Is there a complete gap above band 2 of an orthorhombic lattice with space group Pmmn?

An atom in the infinite continuum has H = −∇² + V with

V = −1.5 cos z − 2 sin x sin y + 3 sin x sin z.

The coordinates are the phases bᵢ·r of the cell's reciprocal basis, so ∇² = ∂x² + 1.5∂y² + 2∂z², with energies in units of ħ²b₁²/2m. Reciprocal vectors G = (h, j, l) have integer entries, and |G|² = h² + 1.5j² + 2l². Bound Δ = min E₃(k) − max E₂(k), over the whole Brillouin zone of the primitive cell.

Bounds are rounded outwards (lower ones down, upper ones up), and squared distances are rounded up. Percentages and bounds on Δ come from the printed numbers, unless marked “before rounding” or “by slope”.

Term by term V ≥ −(1.5×1 + 2×1 + 3×1) = −6.5, and subdividing the cell proves V ≥ v = −5.36. Treated as separate oscillators (uncertified), the wells give Δ ≈ 2.5.

well at (in units of π) | per primitive cell | V | curvatures κ | quanta √(2κ) | lowest level
(1/2, 1/2, 1.65) | 2 | −5.35 | 3.00, 4.68, 6.71 | 2.45, 3.06, 3.66 | −0.77

Symmetry and time reversal leave 1/8 of the zone, a polyhedron with corners Γ = (0, 0, 0), X = (1/2, 0, 0), Y = (0, 1/2, 0), Z = (0, 0, 1/2), S = (1/2, 1/2, 0), U = (1/2, 0, 1/2), T = (0, 1/2, 1/2) and R = (1/2, 1/2, 1/2), where |k|² ≤ 9/8. Plane waves up to a cutoff give upper bounds. On the rest H(k) ≥ d(G) = (|G| − |k|max)² − 5.36. If every d exceeds 0.6, subtracting Σ V|G⟩⟨G|V/(d − 0.6) over them (Schur) gives a lower matrix, whose levels below 0.6 are lower bounds at every k. Where a coarse search puts the edges, the two matrices give:

G² up to | waves | least d | E₂ at (0, 0, 1/4) | E₃ at S
4.5 | 29 | (√5.5 − 1.06)² − 5.36 ≈ −3.7 | ≤ −0.93, no lower bound | ≤ 0.19, no lower bound
9 | 71 | (√9.5 − 1.06)² − 5.36 ≈ −1.3 | ≤ −1.21, no lower bound | ≤ −0.01, no lower bound
15.5 | 149 | (√16 − 1.06)² − 5.36 ≈ 3.3 | [−1.277, −1.263] | [−0.070, −0.056]
23.5 | 273 | (√24 − 1.06)² − 5.36 ≈ 9.4 | [−1.26718, −1.26696] | [−0.05973, −0.05943]

With 273 waves, the symmetry points and corners (not all listed) show that Δ ≤ −0.05 + 1.27 = 1.22:

k | levels for V = 0 | lower bands, roughly | E₂ | E₃
Γ | 0, 1 (×2) | −1.5 | [−1.27, −1.26] | [0.21, 0.22]
X | 1/4 (×2), 7/4 (×4) | −1.4 | [−1.41, −1.40] | [0.49, 0.50]
Y | 3/8 (×2), 11/8 (×4) | −1.4 | [−1.37, −1.36] | [0.10, 0.11]
Z | 1/2 (×2), 3/2 (×4) | −1.5 | [−1.27, −1.26] | [0.31, 0.32]
S | 5/8 (×4) | −1.4 | [−1.36, −1.35] | [−0.06, −0.05]

In between, use that H(k) − |k|² is affine in k. Cut the domain into six cells and freeze the two lowest states of each centre. Their top Ritz value is at least E₂ and convex in k, so the corners prove E₂ ≤ −0.85:

corners | top Ritz value there
Γ, Z, T, R | −0.85, −1.10, −1.13, −1.02
Γ, Z, U, R | −0.87, −1.12, −1.23, −0.99
Γ, Y, T, R | −0.87, −1.18, −1.13, −0.99
Γ, Y, S, R | −0.94, −1.21, −1.21, −0.91
Γ, X, U, R | −0.95, −1.23, −1.18, −0.94
Γ, X, S, R | −0.99, −1.25, −1.19, −0.89

For E₃, cut the domain afresh, and in each cell add to the lower matrix a large multiple of the projector on the centre's two lowest states. That has rank two, so the least eigenvalue μ is still at most E₃. For any point c, μ − |k − c|² is concave in k, so its least value at the corners bounds the whole cell. With rounded entries this gives E₃ ≥ −0.41:

corners | μ there | c | squared distance to c | least difference
Γ, Z, T, R | 0.16, 0.26, −0.06, −0.20 | (0.33, 0.33, 0.33) | 0.50, 0.34, 0.22, 0.14 | −0.34
Γ, Z, U, R | 0.11, 0.21, 0.38, −0.24 | (0.33, 0.33, 0.33) | 0.50, 0.34, 0.26, 0.14 | −0.39
Γ, Y, T, R | 0.09, 0.04, −0.01, −0.13 | (0.3, 0.3, 0.3) | 0.41, 0.33, 0.23, 0.18 | −0.32
Γ, Y, S, R | 0.04, 0.04, −0.16, −0.10 | (0.33, 0.33, 0.22) | 0.37, 0.25, 0.17, 0.23 | −0.33
Γ, X, U, R | 0.03, 0.44, 0.38, −0.22 | (0.31, 0.31, 0.31) | 0.44, 0.38, 0.26, 0.17 | −0.41
Γ, X, S, R | 0.02, 0.39, −0.20, −0.15 | (0.34, 0.34, 0.22) | 0.39, 0.30, 0.17, 0.23 | −0.38

Conversely, E₂ ≥ −1.26718 at (0, 0, 1/4) and E₃ ≤ −0.05943 at S, so Δ ≤ 1.20775. The slack is the distance to that, as a share of its size. Now bisect the worst cell repeatedly, each half keeping its parent's bound if that is better. Here the corner values and distances aren't rounded. For comparison, the last column uses only that √(E + 5.36) has slope at most 1 in k, with at least as many cells.

cells | max E₂ ≤ | min E₃ ≥ | Δ ≥ | slack | time | Δ ≥, by slope
6 + 6 | −0.85 | −0.39 | 0.46 | 62% | 0.3 s | −4.08
8 + 8 | −0.87 | −0.37 | 0.50 | 59% | 0.5 s | −3.90
40 + 40 | −1.16 | −0.12 | 1.04 | 14% | 2.5 s | −1.44
200 + 200 | −1.243 | −0.060 | 1.183 | 2.0% | 14 s | −0.35
800 + 200 | −1.2630 | −0.0598 | 1.2032 | 0.38% | 23 s | 0.23

So 1.2032 ≤ Δ ≤ 1.20775, and the gap is complete. Before rounding, the cutoff's uncertainty in the two levels behind the upper bound makes up 11% of this interval. Discarding the cells whose bounds rule them out puts the minimum within 0.22 of S, up to symmetry. The oscillator estimate is about 2.1 times the gap.

The same proof at other depths gives:

V scaled by | max E₂ | min E₃ | Δ
0.25 | [0.75, 0.78] | [0.65, 0.66] | [−0.13, −0.09]
0.5 | [0.18, 0.20] | [0.52, 0.53] | [0.32, 0.35]
0.75 | [−0.51, −0.48] | [0.27, 0.28] | [0.75, 0.79]
1 | [−1.26718, −1.2630] | [−0.0598, −0.05943] | [1.2032, 1.20775]

The gap opens between 0.25 and 0.5 times this depth.